A particle in a polyomino of 21 squares

· A · · · · ·
· B · · C D ·
E F G H I J K
L M N O P Q ·
· · R S T U ·

A to U are unit squares. Bound the lowest eigenvalue λ of the continuum −∇² in the lettered region, with ψ = 0 on its walls. How is the kinetic energy shared between the directions?

Bounds, including the ranges in percent, are rounded outwards (lower ones down, upper ones up). Gaps and those ranges come from the printed bounds.

Enlarging the region lowers λ, so the enclosing 7×5 box gives λ ≥ π²(1/49 + 1/25) ≥ 0.5962. Rounding it into a disc of the same area 21 also lowers it (Faber–Krahn), so λ ≥ 2.4048²π/21 ≥ 0.8651. Along a wall-to-wall chord of length ℓ, the kinetic energy is at least π²/ℓ² per unit probability. Summed over the axis-parallel chords through a point, 1/ℓ² is 1/49 + 1/16 = 65/784 in F, I and J; 1/36 + 1/16 = 13/144 in M, P and Q; 1/16 + 1/16 = 1/8 in T and U; 1/49 + 1/9 = 58/441 in G and H; 1/36 + 1/9 = 5/36 in N and O; 1/16 + 1/9 = 25/144 in R and S; and no less in A, B, C, D, E, K and L. So λ ≥ 65π²/784 ≥ 0.8182.

The inscribed 4×3 rectangle GHIJNOPQRSTU gives λ ≤ 25π²/144 ≤ 1.714. A better trial state mixes the normalized ground states of three rectangles, each extended by zero: u₁ on GHIJNOPQRSTU (4×3, level 1.714), u₂ on EFGHIJLMNOPQ (6×2, level 2.742) and u₃ on CDIJPQTU (2×4, level 3.085). Where they overlap, (∫uᵢuⱼ, ∫∇uᵢ·∇uⱼ) is (0.656, 0.900) for u₁u₂; (0.534, 0.660) for u₁u₃; (0.303, 0.271) for u₂u₃. These are rounded to the safe side, and ψ = 5u₁ + u₂ + u₃ has ∫ψ² ≥ 39.506 and ∫|∇ψ|² ≤ 64.819, so λ ≤ 1.641.

Hersch's method gives each shared edge its own number p, and adds p∫ψ² over that edge to the energy on one side and −p∫ψ² on the other, which changes nothing in total. Each square then separates into intervals with these Robin coefficients at their ends (∞ at walls), and λ is at least the lowest square's level. The table gives each interval's two coefficients and its ground state, with rounded constants and coordinates measured within the square, and adds up the exact levels, each rounded down.

square | x ends: ground state | y ends: ground state | level ≥
A | (∞, ∞): sin(πx) | (−2.92, ∞): sinh(2.90(1−y)) | 9.869 − 8.425 = 1.444
B | (∞, ∞): sin(πx) | (−2.91, 2.92): sinh(2.91(1−y) + 3.2) | 9.869 − 8.468 = 1.401
C | (∞, 0.39): sin(1.79x) | (−1.53, ∞): sinh(1.33(1−y)) | 3.189 − 1.769 = 1.420
D | (−0.39, ∞): sin(1.27(1−x)) | (−1.07, ∞): sinh(0.461(1−y)) | 1.622 − 0.213 = 1.409
E | (∞, −1.49): sinh(1.27x) | (0.31, ∞): sin(1.75(1−y)) | −1.623 + 3.050 = 1.427
F | (1.49, −0.41): sin(0.585x + 0.37) | (−0.21, 2.91): sin(1.03(1−y) + 0.34) | 0.342 + 1.059 = 1.401
G | (0.41, −0.38): sinh(0.353x + 1.3) | (−0.43, ∞): sin(1.24(1−y)) | −0.125 + 1.527 = 1.402
H | (0.38, −0.37): sinh(0.361x + 1.8) | (−0.43, ∞): sin(1.24(1−y)) | −0.131 + 1.527 = 1.396
I | (0.37, 0.5): cos(0.898x − 0.39) | (−0.27, 1.53): sin(0.768(1−y) + 0.46) | 0.807 + 0.589 = 1.396
J | (−0.5, 2.92): sin(0.723(1−x) + 0.24) | (0.08, 1.07): cos(0.937y − 0.085) | 0.522 + 0.877 = 1.399
K | (−2.92, ∞): sinh(2.90(1−x)) | (∞, ∞): sin(πy) | −8.425 + 9.869 = 1.444
L | (∞, −1.13): sinh(0.633x) | (∞, −0.31): sin(1.34y) | −0.401 + 1.806 = 1.405
M | (1.13, −1.2): cosh(1.21x + 1.7) | (∞, 0.21): sin(1.69y) | −1.458 + 2.870 = 1.412
N | (1.2, −0.45): sin(0.409x + 0.33) | (1.01, 0.43): cos(1.11y − 0.74) | 0.167 + 1.229 = 1.396
O | (0.45, 0.01): cos(0.633x − 0.62) | (0.67, 0.43): cos(0.998y − 0.59) | 0.401 + 0.996 = 1.397
P | (−0.01, 0.67): cos(0.729x + 0.014) | (0.7, 0.27): cos(0.929y − 0.65) | 0.531 + 0.862 = 1.393
Q | (−0.67, ∞): sin(0.963(1−x)) | (0.71, −0.08): cos(0.686y − 0.80) | 0.927 + 0.471 = 1.398
R | (∞, −0.47): sin(1.20x) | (∞, −1.01): sinh(0.173y) | 1.431 − 0.031 = 1.400
S | (0.47, 0.06): cos(0.687x − 0.60) | (∞, −0.67): sin(0.963y) | 0.472 + 0.927 = 1.399
T | (−0.06, 0.8): cos(0.742x + 0.081) | (∞, −0.7): sin(0.921y) | 0.550 + 0.847 = 1.397
U | (−0.8, ∞): sin(0.759(1−x)) | (∞, −0.71): sin(0.906y) | 0.576 + 0.821 = 1.397

Hence λ ≥ 1.393, set by P. Subdividing tightens this. Each row below uses the optimal p on its grid for the lower bound, and Rayleigh–Ritz with piecewise biquadratic functions for the upper one. Graded parts grow as 1:3:5:… from both ends.

parts per side | numbers p | functions | lower | upper | gap/upper | time
1 | 29 | 59 | 1.398 | 1.479 | 5.5% | 10 ms
2 equal | 142 | 285 | 1.428 | 1.471 | 2.9% | 20 ms
4 equal | 620 | 1241 | 1.447 | 1.467 | 1.4% | 70 ms
8 equal | 2584 | 5169 | 1.4570 | 1.4655 | 0.58% | 0.3 s
8 graded | 2584 | 5169 | 1.4603 | 1.4648 | 0.31% | 0.2 s
16 graded | 10544 | 21089 | 1.4633 | 1.4646 | 0.089% | 1.4 s

The certificate's 1.393 closes 88% of the gap between Faber–Krahn's 0.8651 and the upper bound 1.4646.

Let T be the ground state's kinetic energy along the x axis. Multiplying that term by t is the same as dividing lengths along the axis by √t, and the new level is at most 1.4646 + (t − 1)T.

t | lower | upper | hence
0.25 | 0.9800 | 0.9812 | T ≤ 0.647
0.64 | 1.2693 | 1.2711 | T ≤ 0.543
0.81 | 1.3650 | 1.3670 | T ≤ 0.525
1.21 | 1.5623 | 1.5648 | T ≥ 0.465
1.44 | 1.6651 | 1.6677 | T ≥ 0.455
4 | 2.6060 | 2.6105 | T ≥ 0.380

With 1.4633 ≤ λ ≤ 1.4646, T is 31% to 36% of λ along x (the best trial state has 33.7%).